Building Bazley's bound for ¹Σ⁺, ³Σ⁺ and ³Π in two electrons on charges 5/2 and 5/4 at R = 2.5 bohr

Two electrons move in the continuum around fixed point charges: X(1) and X(2) are a distance R apart, where R = 2.5. In atomic units Ĥ = h₁ + h₂ + 1/r₁₂, with h = −∇²/2 − (5/2)/r_X(1) − (5/4)/r_X(2). Energies omit the Coulomb energy among the centres, (25/8)/2.5 = 1.25. The point group is C∞v, of whose rotations about the z axis only multiples of 45° are used to sort the states. In each of the sectors ¹Σ⁺ (totally symmetric), ³Σ⁺ and ³Π (transforming like x), the levels are E₀ ≤ E₁ ≤ …, with each multiplet counted once. Which configurations carry the lower bound on E₀?

Bounds are rounded outwards (lower ones down, upper ones up). Gaps and percentages come from the printed numbers.

The states of h below −0.358 are counted by the eigenvalues above 1 of its Birman–Schwinger kernel. Expanding that in 1300 Sturmians, with a bound on the rest, shows that eigenvalue number 30 is at most 0.978, so there are only 29: 9×σ + 6×π + 3×δ + φ. Gaussian orbitals |i⟩ approximate those, and 4×σ + 2×π more, marked °, allow for correlation. Bounds on their residuals prove h ≥ Σ eᵢ|i⟩⟨i| − 0.358(1 − P), where P projects on all 37. These are the main ones used below, with their radius about the centre of charge, their mean inverse distance from each kind of centre (which shows where they sit) and their e:

orbital | √⟨r²⟩ | ⟨1/r_X(1)⟩ | ⟨1/r_X(2)⟩ | e
1σ | 1.07 | 2.50 | 0.40 | −3.630
2σ | 1.81 | 0.51 | 1.23 | −1.811
1π | 2.08 | 0.65 | 0.40 | −1.242
3σ | 2.72 | 0.66 | 0.28 | −1.119
4σ | 2.2 | 0.62 | 0.70 | −1.043
2π | 3.1 | 0.39 | 0.44 | −0.793
5σ | 3.8 | 0.31 | 0.42 | −0.760
3π | 4.5 | 0.32 | 0.24 | −0.618
6σ | 5.3 | 0.32 | 0.18 | −0.562
4π | 4.8 | 0.25 | 0.26 | −0.460
6π | 7.8 | 0.19 | 0.16 | −0.369
10σ° | 3.2 | 1.07 | 0.41 | −0.258
11σ° | 2.8 | 1.44 | 1.11 | −0.181
12σ° | 3.2 | 0.68 | 0.89 | −0.058
8π° | 3.2 | 1.09 | 0.36 | 0.042
13σ° | 2.2 | 1.43 | 1.25 | 0.130

Without repulsion a configuration has its bare energy, the sum of its e. A state with an electron outside P is only known to lie above −3.630 − 0.358 = −3.988, a ceiling on every bound from these orbitals. Bazley's projection restores part of the repulsion: by Cauchy–Schwarz, 1/r₁₂ is at least the operator that is (Q r₁₂ Q)⁻¹ on a set Q of configurations and 0 elsewhere, so that replacement lowers every level. A bound is set either by an eigenvalue of the matrix inside Q or by something left outside. Q starts from the lowest configuration. Each later step adds the lowest one outside if that holds the bound down, and otherwise the one that gains most at that step. The first few give a certificate: with their bare energies D on a diagonal and a rounded matrix M ≥ Q r₁₂ Q, completing squares in D + M⁻¹ − x leaves as many negative ones as there are eigenvalues below x. That is done with the exact M⁻¹ and shown rounded, without terms under 0.0005, and rounding M and x can leave it a little below the table's row for the same configurations. The conclusions use each table's last row, and not these short certificates.

¹Σ⁺ has 13·14/2 (σ⊗σ) + 8·9/2 (π⊗π) + 3·4/2 (δ⊗δ) + 1·2/2 (φ⊗φ) = 134 configurations. From above, 128 correlated Gaussians give −5.8560, which leaves 1.4040 to recover from bare (1σ)².

added to Q | its bare energy | bound set by | E₀ ≥ | recovered
(1σ)² | −3.630 − 3.630 = −7.260 | Q's matrix | −6.121 | 81.1%
1σ 3σ | −3.630 − 1.119 = −4.749 | Q's matrix | −6.102 | 82.5%
1σ 11σ° | −3.630 − 0.181 = −3.811 | Q's matrix | −6.089 | 83.4%
1σ 13σ° | −3.630 + 0.130 = −3.500 | Q's matrix | −6.079 | 84.1%
1σ 10σ° | −3.630 − 0.258 = −3.888 | Q's matrix | −6.070 | 84.8%
1σ 6σ | −3.630 − 0.562 = −4.192 | Q's matrix | −6.055 | 85.8%
1σ 4σ | −3.630 − 1.043 = −4.673 | Q's matrix | −6.047 | 86.4%
all 134 |  | Q's matrix | −5.965 | 92.2%

For the first three, with x = −6.091:

rows of M | rows of M⁻¹, to four decimals | diagonal of D + M⁻¹ − x
0.879  −0.208  −0.152 | 1.1807  0.1206  0.0840 | 0.0117
−0.208  2.196  −0.229 | 0.1206  0.4721  0.0513 | 1.8141
−0.152  −0.229  2.466 | 0.0840  0.0513  0.4155 | 2.6955

The quadratic form is about 2.695(v₃ + 0.031v₁ + 0.019v₂)² + 1.813(v₂ + 0.066v₁)² + 0.0013v₁². Outside Q nothing is below 1σ 2σ at −5.441, so E₀ ≥ −6.091, against the table's −6.089.

³Σ⁺ has 13·12/2 (σ⊗σ) + 8·7/2 (π⊗π) + 3·2/2 (δ⊗δ) = 109 configurations. From above, 256 correlated Gaussians give −4.9968, which leaves 0.4442 to recover from bare 1σ 2σ.

added to Q | its bare energy | bound set by | E₀ ≥ | recovered
1σ 2σ | −3.630 − 1.811 = −5.441 | Q's matrix | −5.030 | 92.5%
1σ 4σ | −3.630 − 1.043 = −4.673 | Q's matrix | −5.024 | 93.9%
1σ 5σ | −3.630 − 0.760 = −4.390 | Q's matrix | −5.020 | 94.8%
2σ 3σ | −1.811 − 1.119 = −2.930 | Q's matrix | −5.018 | 95.2%
2σ 4σ | −1.811 − 1.043 = −2.854 | Q's matrix | −5.016 | 95.7%
2σ 10σ° | −1.811 − 0.258 = −2.069 | Q's matrix | −5.015 | 95.9%
1σ 12σ° | −3.630 − 0.058 = −3.688 | Q's matrix | −5.013 | 96.4%
all 109 |  | Q's matrix | −5.003 | 98.6%

For the first three, with x = −5.022:

rows of M | rows of M⁻¹, to four decimals | diagonal of D + M⁻¹ − x
2.44  −0.46  −0.35 | 0.4295  0.0786  0.0336 | 0.0105
−0.46  2.44  0.17 | 0.0786  0.4254  −0.0110 | 0.7744
−0.35  0.17  4.07 | 0.0336  −0.0110  0.2491 | 0.8811

The quadratic form is about 0.881(v₃ + 0.038v₁ − 0.012v₂)² + 0.774(v₂ + 0.102v₁)² + 0.0011v₁². Outside Q nothing is below 1σ 3σ at −4.749, so E₀ ≥ −5.022, against the table's −5.020.

³Π has 13·8 (σ⊗π) + 8·3 (π⊗δ) + 3·1 (δ⊗φ) = 131 configurations. From above, 256 correlated Gaussians give −4.3536, which leaves 0.5184 to recover from bare 1σ 1π.

added to Q | its bare energy | bound set by | E₀ ≥ | recovered
1σ 1π | −3.630 − 1.242 = −4.872 | 1σ 2π | −4.423 | 86.6%
1σ 2π | −3.630 − 0.793 = −4.423 | Q's matrix | −4.389 | 93.2%
1σ 3π | −3.630 − 0.618 = −4.248 | Q's matrix | −4.384 | 94.1%
1σ 8π° | −3.630 + 0.042 = −3.588 | Q's matrix | −4.380 | 94.9%
1σ 6π | −3.630 − 0.369 = −3.999 | Q's matrix | −4.377 | 95.5%
1π 3σ | −1.242 − 1.119 = −2.361 | Q's matrix | −4.375 | 95.9%
3σ 8π° | −1.119 + 0.042 = −1.077 | Q's matrix | −4.374 | 96.1%
all 131 |  | Q's matrix | −4.363 | 98.2%

For the first three, with x = −4.386:

rows of M | rows of M⁻¹, to four decimals | diagonal of D + M⁻¹ − x
2.07  −0.38  −0.52 | 0.5085  0.0557  0.0603 | 0.0225
−0.38  3.22  0.23 | 0.0557  0.3179  −0.0106 | 0.2809
−0.52  0.23  4.17 | 0.0603  −0.0106  0.2479 | 0.3859

The quadratic form is about 0.386(v₃ + 0.156v₁ − 0.027v₂)² + 0.281(v₂ + 0.204v₁)² + 0.0013v₁². Outside Q nothing is below 1σ 4π at −4.090, so E₀ ≥ −4.386, against the table's −4.384.

Taking out of the full Q every configuration with an orbital of one symmetry lowers the bounds by:

orbitals | ¹Σ⁺ | ³Σ⁺ | ³Π
σ | 1.295 (to bare (1σ)²) | 0.438 (to bare 1σ 2σ) | 0.509 (to bare 1σ 1π)
π | 0.029 | 0.002 | 0.509 (to bare 1σ 1π)
δ | under 0.001 | under 0.001 | 0.002
φ | under 0.001 | unused | under 0.001

The full bounds took 18 s. In the vector that attains each (uncertified), the slack comes from the projected repulsion and from replacing h by e. Those two parts reach from the unrounded bound up to that vector's own true energy, and so need not add up to the gap to the Gaussians' upper bound. That gap is also given relative to the ionization energy (the ion's ground energy, from a separate trial function, less this level's upper bound: −3.628 + 5.856 = 2.228 for ¹Σ⁺, −3.628 + 4.996 = 1.368 for ³Σ⁺, −3.628 + 4.353 = 0.725 for ³Π).

sector | leading weights | true − projected repulsion | ⟨h₁ + h₂⟩ − bare | gap
¹Σ⁺ | (1σ)² 0.965, 1σ 2σ 0.011, 1σ 3σ 0.0095 | 1.3078 − 1.2010 = 0.1068 | 0.0206 | 0.1090 (4.9%)
³Σ⁺ | 1σ 2σ 0.980, 1σ 4σ 0.013, 1σ 5σ 0.0030 | 0.4218 − 0.4199 = 0.0019 | 0.0044 | 0.0062 (0.45%)
³Π | 1σ 1π 0.896, 1σ 2π 0.055, 1σ 3π 0.041 | 0.4566 − 0.4496 = 0.0070 | 0.0057 | 0.0094 (1.3%)